Lowest level of a quantum-well structure with 250 meV barriers

In this cross-section the outer rectangles reach to infinity. The inner columns are 3, 5 and 4 nm wide, and the inner rows, from the top, 8, 6 and 6 nm high.

  1    2    3    4    5
  6   [7]  [8]  [9] [10]
[11] [12] [13]  14   15
 16   17  [18] [19]  20
 21   22   23   24   25

Brackets mark the well material, with V = 0 and effective mass m = 0.067. Elsewhere V = 250 meV and m = 0.092. Bound the lowest level E of −∇·c∇ + V in the plane, where c = (38.1/m) meV·nm², and its binding energy below the continuum of the quantum wells. Where is the coarse lower bound's slack?

Bounds, including those on the binding energy, are rounded outwards (lower ones down, upper ones up). Gaps and binding energies come from the printed bounds.

In meV and nm, c = 568.7 in the well and 414.1 outside. Motion along any one column or row costs at least that line's one-dimensional lowest level ε.

line | well widths | ε ≥
column 1, 6, 11, 16, 21 | 6 nm | 61
column 2, 7, 12, 17, 22 | 14 nm | 18.2
column 3, 8, 13, 18, 23 | 20 nm | 10.1
column 4, 9, 14, 19, 24 | 8 nm and 6 nm | 41.9
column 5, 10, 15, 20, 25 | 8 nm | 41.9
row 1, 2, 3, 4, 5 | no well | 250
row 6, 7, 8, 9, 10 | unbounded | 0
row 11, 12, 13, 14, 15 | unbounded | 0
row 16, 17, 18, 19, 20 | 9 nm | 35.5
row 21, 22, 23, 24, 25 | no well | 250

The outermost lines put the continuum's edge between 41.949 and 41.950. With ε as the potential along the other axis, and the smaller c throughout, the adiabatic bound is E ≥ 29.6 by columns and 11.5 by rows. Hard walls around an 8 nm strip give E ≤ 568.7×π²/64 ≤ 87.8, too high to show binding.

Hersch's method gives each shared border its own number p, and adds p∫ψ² over that border to the energy on one side and −p∫ψ² on the other, which changes nothing in total. Each rectangle then separates into intervals with these Robin coefficients at their ends (c∂ψ/∂n + pψ = 0), and E is at least the lowest rectangle's level. The table gives each interval's two coefficients and its ground state, with rounded constants and coordinates measured within the rectangle, and adds up the exact levels, each rounded down.

rectangle | x ends: ground state | y ends: ground state | level ≥
1 | (open, −280): exp(0.676x) | (−85, open): exp(−0.205y) | 250 − 189.4 − 17.5 = 43.1
2 | (280, −60): sin(0.226x + 0.32) | (−310, open): exp(−0.749y) | 250 + 21.1 − 232.1 = 39.0
3 | (60, −5): cos(0.142x − 0.80) | (−300, open): exp(−0.724y) | 250 + 8.3 − 217.4 = 40.9
4 | (5, 30): cos(0.140x − 0.086) | (−300, open): exp(−0.724y) | 250 + 8.1 − 217.4 = 40.7
5 | (−30, open): exp(−0.0724x) | (−295, open): exp(−0.712y) | 250 − 2.2 − 210.2 = 37.6
6 | (open, −240): exp(0.580x) | (−170, 85): cosh(0.411(8−y) + 0.55) | 250 − 139.1 − 70.0 = 40.9
7 | (240, −55): sin(0.225x + 0.49) | (−25, 310): sin(0.126(8−y) + 0.23) | 28.7 + 9.0 = 37.7
8 | (55, 35): cos(0.172x − 0.51) | (35, 300): sin(0.192(8−y) + 0.35) | 16.7 + 20.8 = 37.5
9 | (−35, 50): sin(0.0338(4−x) + 0.37) | (190, 300): sin(0.255(8−y) + 0.45) | 0.6 + 36.9 = 37.5
10 | (−50, open): exp(−0.0879x) | (295, 295): sin(0.272y + 0.48) | −4.4 + 42.0 = 37.6
11 | (open, −90): exp(0.158x) | (290, 170): sin(0.302y + 0.54) | −14.3 + 52.0 = 37.7
12 | (90, −35): cos(0.143x − 0.84) | (230, 25): sin(0.214y + 0.49) | 11.6 + 26.1 = 37.7
13 | (35, 215): sin(0.247(5−x) + 0.58) | (90, −35): sin(0.0730y + 0.43) | 34.7 + 3.0 = 37.7
14 | (−215, 25): cosh(0.531(4−x) + 0.11) | (−130, −190): cosh(0.474y − 0.80) | 250 − 116.9 − 93.2 = 39.9
15 | (−25, open): exp(−0.0604x) | (−150, −295): cosh(0.713y − 0.56) | 250 − 1.6 − 210.7 = 37.7
16 | (open, −45): exp(0.109x) | (250, −290): cosh(0.700y + 1.3) | 250 − 4.9 − 203.1 = 42.0
17 | (45, −170): cosh(0.446x + 0.25) | (145, −230): cosh(0.556y + 0.74) | 250 − 82.5 − 127.9 = 39.6
18 | (170, 115): cos(0.285x − 0.81) | (315, −90): sinh(0.111y + 0.20) | 46.2 − 7.0 = 39.2
19 | (−115, 320): sinh(0.127(4−x) + 0.23) | (310, 130): sin(0.291y + 0.49) | −9.2 + 48.1 = 38.9
20 | (−320, open): exp(−0.773x) | (195, 150): sin(0.309y + 0.58) | 250 − 247.3 + 39.5 = 42.2
21 | (open, −155): exp(0.374x) | (open, −250): exp(0.604y) | 250 − 58.1 − 151.0 = 40.9
22 | (155, −255): cosh(0.623x + 0.69) | (open, −145): exp(0.350y) | 250 − 160.8 − 50.8 = 38.4
23 | (255, 15): sin(0.261x + 0.40) | (open, −315): exp(0.761y) | 250 + 28.2 − 239.6 = 38.6
24 | (−15, 220): sin(0.247(4−x) + 0.44) | (open, −310): exp(0.749y) | 250 + 25.3 − 232.1 = 43.2
25 | (−220, open): exp(−0.531x) | (open, −195): exp(0.471y) | 250 − 116.9 − 91.9 = 41.2

Hence E ≥ 37.5, set by rectangles 8 and 9. Subdividing tightens this. Each row below uses the optimal p on its grid for the lower bound, and Rayleigh–Ritz with piecewise biquadratic functions for the upper one. Those end in exponential tails.

parts per inner side | per open side | numbers p | lower | upper | gap/binding | time
1 | 1 | 40 | 37.85 | 41.20 | 127% | 8 ms
2 | 2 | 180 | 38.77 | 39.51 | 28% | 20 ms
4 | 4 | 760 | 39.15 | 39.33 | 6.8% | 80 ms
8 | 8 | 3120 | 39.270 | 39.315 | 1.7% | 0.4 s
16 | 17 | 13284 | 39.301 | 39.313 | 0.46% | 2.5 s

It binds by 2.636 to 2.649 meV (the table divides by the first), where the adiabatic bound allows 12.4 and the certificate 4.5.

With undivided rectangles, the best p makes all 25 levels equal, and their Lagrange multipliers act as probabilities. On the best trial state the 25 inequalities have a total slack of 39.313 − 37.85 ≈ 1.5. The shares, uncertified, are:

rectangle | multiplier | trial probability | slack
8 | 24.8% | 24.8% | 15.3%
10 | 15.4% | 20.3% | 3.0%
9 | 14.6% | 14.6% | 9.9%
13 | 15.1% | 13.8% | 9.5%
7 | 7.6% | 7.4% | 5.3%
12 | 8.5% | 7.3% | 3.1%
11 | 6.2% | 4.2% | 6.3%
18 | 2.7% | 2.2% | 4.7%
14 | 1.2% | 1.4% | 16.6%
6 | 0.9% | 0.9% | 18.3%
15 | 0.4% | 0.6% | 0.7%
5 | 0.4% | 0.5% | 0.1%
19 | 0.7% | 0.5% | 2.5%
17 | 0.4% | 0.4% | 3.7%
the other eleven together | 1.1% | 1.0% | 1.0%
sum as rounded | 100.0% | 99.9% | 100.0%